Moment hierarchy for a compass–Heisenberg-type model on the checkerboard lattice, K = (1, 1), J = −0.3

Spins 1/2 with Pauli matrices σ = (X, Y, Z) sit on the infinite checkerboard lattice (a square lattice with both diagonals in every other square). Its 2D cell has four sites (A1 to A4), and A2(−1,0) is A2 shifted by (−1,0) cells. Each cell's twelve bonds form two symmetry classes:
class 1, K₁ = 1: x-bonds A1–A2, A1–A2(−1,0), A1–A3, A1–A3(0,−1), A2–A4, A2–A4(0,−1), A3–A4, A3–A4(−1,0) (making a connected net)
class 2, K₂ = 1: y-bonds A1–A4, A2–A3; z-bonds A1–A4(−1,−1), A2–A3(1,−1) (making chains)
H = Σ K σᵞᵢσᵞⱼ + J Σ σᵢ·σⱼ counts each bond once, with J = −0.3. Here γ is the bond's own axis. Bound the ground-state energy per site, e.

Bounds and proved ranges are rounded outwards (lower ends down, upper ends up). Gaps and percentages come from the printed numbers.

Let k₁, k₂ be the means of ⟨σᵞσᵞ⟩ over each class and c₁, c₂ those of ⟨σ·σ⟩ over each class. Then e = 2k₁ + k₂ − 0.6 c₁ − 0.3 c₂. A symmetry that permutes the bonds' axes permutes X, Y and Z with them, by a rotation that includes time reversal if the permutation is odd. One bond is diagonal in Bell states, with levels −0.1, −1.3, 0.7, 0.7. Term by term, e ≥ −3 × 1.3 = −3.9000.

Any state bounds e from above. These repeat a unit along the given cell vectors, perhaps with commuting or disjoint gates on top, so that interval arithmetic can evaluate them on the infinite lattice.
optimized unit | repeated by | e ≤
four unentangled spins | (1,0) (0,1) | −1.7 + 10⁻⁶
four spins with 12 commuting gates exp(−iθSᶻSᶻ), one a bond, in local axes | (1,0) (0,1) | −1.8372
one 16-site cluster | (2,0) (0,2) | −1.7973
one 16-site cluster joined by three 4-site gates | (2,0) (1,−2) | −1.8417

The matrix ⟨P†Q⟩ over any list of operators is positive semidefinite in every state. A ground state averaged over symmetries keeps its energy, so entries can be equated under translations and 16 point operations, and many vanish or coincide by spin symmetries and time reversal. Optimizing over the remaining entries, or moments, is a semidefinite program, whose dual certificate is verified in interval arithmetic. The list is centred on A1, with 1 included, and reach is the sum of an operator's sites' distances from the centre, in bonds. For example, with A1, A2, A4, A4(−1,−1) as sites 0 to 3, the matrix's real part includes
P \ Q | X₀ | X₁ | X₂ | iZ₀Y₂ | iZ₀Y₃
X₀ | 1 | k₁ | ⟨X₀X₂⟩ | k₂ | ⟨Y₀Y₃⟩
X₁ | k₁ | 1 | k₁ | 0 | 0
X₂ | ⟨X₀X₂⟩ | k₁ | 1 | −⟨Y₀Y₃⟩ | 0
iZ₀Y₂ | k₂ | 0 | −⟨Y₀Y₃⟩ | 1 | ⟨Y₂Y₃⟩
iZ₀Y₃ | ⟨Y₀Y₃⟩ | 0 | 0 | ⟨Y₂Y₃⟩ | 1

rung | operators added (how many) | moments | e ≥ | relative gap to −1.8417 | uncertified k₁, k₂, c₁, c₂ | seconds
1 | X, Y, Z to reach 1 (21); H's own bond strings to reach 1 (18) | 15 | −1.9165 | 4.1% | −0.87, −0.25, −0.57, 0.89 | <0.1
2 | X, Y, Z to reach 2 (69); H's own bond strings to reach 2 (36) | 129 | −1.9165 | 4.1% | −0.87, −0.25, −0.57, 0.89 | <0.1
3 | other Pauli strings on bonds to reach 2 (72) | 213 | −1.8745 | 1.8% | −0.90, −0.19, −0.65, 0.93 | 0.1
4 | products of spins two steps apart to reach 2 (225) | 1082 | −1.8644 | 1.2% | −0.89, −0.18, −0.64, 0.93 | 0.8
5 | three-spin products to reach 2 (405) | 1082 | −1.8539 | 0.66% | −0.90, −0.17, −0.67, 0.94 | 1
6 | H's own bond strings to reach 5 (258); other Pauli strings on bonds to reach 5 (516) | 6900 | −1.8459 | 0.23% | −0.91, −0.16, −0.69, 0.94 | 84
Three-spin products live on connected triples.

Starting from rung 5's −1.8539, each group of operators is either dropped or extended by one shell, and the extensions' gains were used to choose rung 6:
operators | e ≥ if dropped | next reach (how many) | moments | e ≥ if extended
X, Y, Z | −1.8539 | 3 (141) | 2580 | −1.8523
H's own bond strings | −1.8539 | 3 (90) | 1534 | −1.8502
other Pauli strings on bonds | −1.8539 | 3 (180) | 1667 | −1.8493
products of spins two steps apart | −1.8566 | not run | – | –
three-spin products | −1.8644 | not run | – | –
Dropping three-spin products costs most, 0.0105 or 86% of that rung's gap. Of the extensions that were run, that of other Pauli strings on bonds gains most, 0.0046 or 38% of that rung's gap. Adding other Pauli strings on bonds gained 0.042 at first, but none of that is lost by dropping them now.

Rung 6 raises the −3.9000 found by hand to −1.8459, with a separate certificate that isn't printed. So −1.8459 ≤ e ≤ −1.8417, which is 0.1417 to 0.1459 below the unentangled state's −1.7. Diagonalizing 16 sites with periods (2,0) (0,2) gives an uncertified −1.8447. Minimizing and maximizing a mean under rung 5 and e ≤ −1.8417 bounds it too.
symmetry-averaged mean | rung 6, uncertified | best trial state | proved range
k₁ | −0.911 | −0.918 | −0.949 to −0.838
k₂ | −0.158 | −0.148 | −0.242 to −0.100
c₁ | −0.695 | −0.714 | not run
c₂ | 0.945 | 0.952 | 0.881 to 0.972

At other values of J, rung 5 and a state with commuting gates, its repeating unit and angles chosen afresh for each row, give these bounds, beside the rung's uncertified means:
J | e ≥ | e ≤ | relative gap | k₁ | k₂ | c₁ | c₂
−0.9 | −2.4906 | −2.3871 | 4.3% | −0.23 | 0.33 | 0.85 | 0.92
−0.7 | −2.0184 | −1.8510 | 9.0% | −0.40 | 0.07 | 0.50 | 0.83
−0.5 | −1.8345 | −1.7710 | 3.6% | −0.76 | −0.18 | −0.29 | 0.85
−0.1 | −1.9768 | −1.9727 | 0.21% | −0.96 | −0.14 | −0.89 | 0.98
0.1 | −2.1660 | −2.1630 | 0.14% | −0.97 | −0.12 | −1.03 | 0.98
0.5 | −2.6740 | −2.6522 | 0.82% | −0.93 | −0.10 | −1.19 | 0.93